Orientation of FMgCl in 300 kV/cm and 50 GW/cm²

Treat FMgCl as a rigid linear rotor with B = 2.524 GHz. A static field of 300 kV/cm acts on its dipole of 0.08 D, and a nonresonant laser of 50 GW/cm², polarized along that field, acts on its polarizability anisotropy of 1.4 Å³ (B3LYP/def2-TZVPPD). The coupling is 0.5034 GHz per D·kV/cm and 0.3163 GHz per Å³·GW/cm². In units of B, rounded, with constants dropped and nuclear spin ignored,

H = J² − 4.79 cos θ − 8.77 cos²θ,

where θ is the angle between axis and field. The angular momentum J has projection M = 2 on the field. Bound the lowest energy E in this sector, and its ⟨cos θ⟩. All claims are about this model, not about experiment.

Bounds, including derived ones and the tabulated min U and max U, are rounded outwards (lower ones down, upper ones up). Slacks come from the printed numbers.

Put c = cos θ and write the state's θ dependence as (1 − c²)f(c). Then H takes f to −(1 − c²)f″ + 6cf′ + (6 − 4.79c − 8.77c²)f. Dropping the derivatives gives E ≥ −7.56, from c = 1. The field-free state f = 1 has ⟨c⟩ = 0 and ⟨c²⟩ = 1/7, so E ≤ 4.748.

For f = exp(∫W dc) the local energy is

U = 6 − 4.79c − 8.77c² + 6cW − (1 − c²)(W′ + W²),

and Barta's inequalities put E between its least and greatest values on [−1, 1]. The least is concave in W, so finding a good polynomial W is a convex problem.

W = 0.8 gives U = 5.36 + 0.01c − 8.13c², with minima −2.78 at c = −1 and −2.76 at c = 1.

W = 0.96 + 1.19c gives U = 3.8884 − 1.3148c − 0.9345c² + 2.2848c³ + 1.4161c⁴, with minima 3.400 at c = −1 and 3.370 at c = 0.48.

W = 1.0807 + 1.1323c − 0.341c² gives U ≈ 3.69979 − 0.07115c − 0.22105c² + 0.49158c³ + 0.42878c⁴ − 0.77223c⁵ + 0.11628c⁶, with minima 3.6709 at c = −0.52, 3.6709 at c = 0.39 and 3.6720 at c = 1.

In the table, Ritz's upper bound uses a polynomial f of one degree more than W. Degree 25 gives E ≤ 3.68752140, which is 1.06 below the field-free state's energy. Slack is the distance from min U up to that bound, relative to 1.06. The moments are those of the dual optimum, an uncertified distribution on the lowest points of U.

degree of W | min U | slack | max U | Ritz | ⟨c⟩ | ⟨c²⟩ | time
0 | −2.8 | 612% | 5.4 | 4.09 | 0.000 | 1.000 | 20 ms
1 | 3.36 | 31% | 5.4 | 3.743 | 0.362 | 0.292 | 40 ms
2 | 3.670 | 1.7% | 4.38 | 3.6937 | 0.338 | 0.247 | 70 ms
3 | 3.6782 | 0.88% | 5.3 | 3.68788 | 0.327 | 0.244 | 80 ms
5 | 3.68698 | 0.051% | 3.719 | 3.68752199 | 0.333 | 0.242 | 100 ms
7 | 3.687503 | 0.0017% | 3.6912 | 3.68752140 | 0.333 | 0.242 | 200 ms
10 | 3.68752094 | 4.3×10⁻⁵% | 3.68771 | 3.68752140 | 0.333 | 0.242 | 300 ms

The state of degree 25 has ⟨c⟩ = 0.333 and ⟨c²⟩ = 0.242. Altogether 3.68752094 ≤ E ≤ 3.68752140, or about 9.307 GHz for FMgCl. Ritz's bound is at least as close as Barta's in every row. The constant W = 4.79/6 would make U flat, and the bound exact, if the cos²θ coupling were W² ≈ 0.637 in place of 8.77.

E is concave in the coupling x = 4.79 of cos θ, with slope −⟨cos θ⟩. Lower bounds on either side (each from its own W), with the Ritz bound at x (rounded up), therefore enclose the slope. W of degree 0 gives E ≥ −8 at x = −25.21 and E ≥ −15 at 34.79, so (−8 − 4)/30 ≤ ⟨cos θ⟩ ≤ (4 + 15)/30, or −0.4 ≤ ⟨cos θ⟩ ≤ 0.7. W of degree 1 gives E ≥ 4.28 at x = 1.79 and E ≥ 2.17 at 7.79, so (4.28 − 3.69)/3 ≤ ⟨cos θ⟩ ≤ (3.69 − 2.17)/3, or 0.19 ≤ ⟨cos θ⟩ ≤ 0.51. W of degree 10 gives E ≥ 3.6908501 at x = 4.78 and E ≥ 3.6841871 at 4.8, so (3.6908501 − 3.6875214)/0.01 ≤ ⟨cos θ⟩ ≤ (3.6875214 − 3.6841871)/0.01, or 0.33287 ≤ ⟨cos θ⟩ ≤ 0.33343. The mean dipole of FMgCl along the field is between 0.026629 and 0.026675 D.

Gaps and ratios use the printed bounds unless stated. Intermediate decimals and uncertified values are each rounded from full precision. The final lower bound is the table's at degree 10.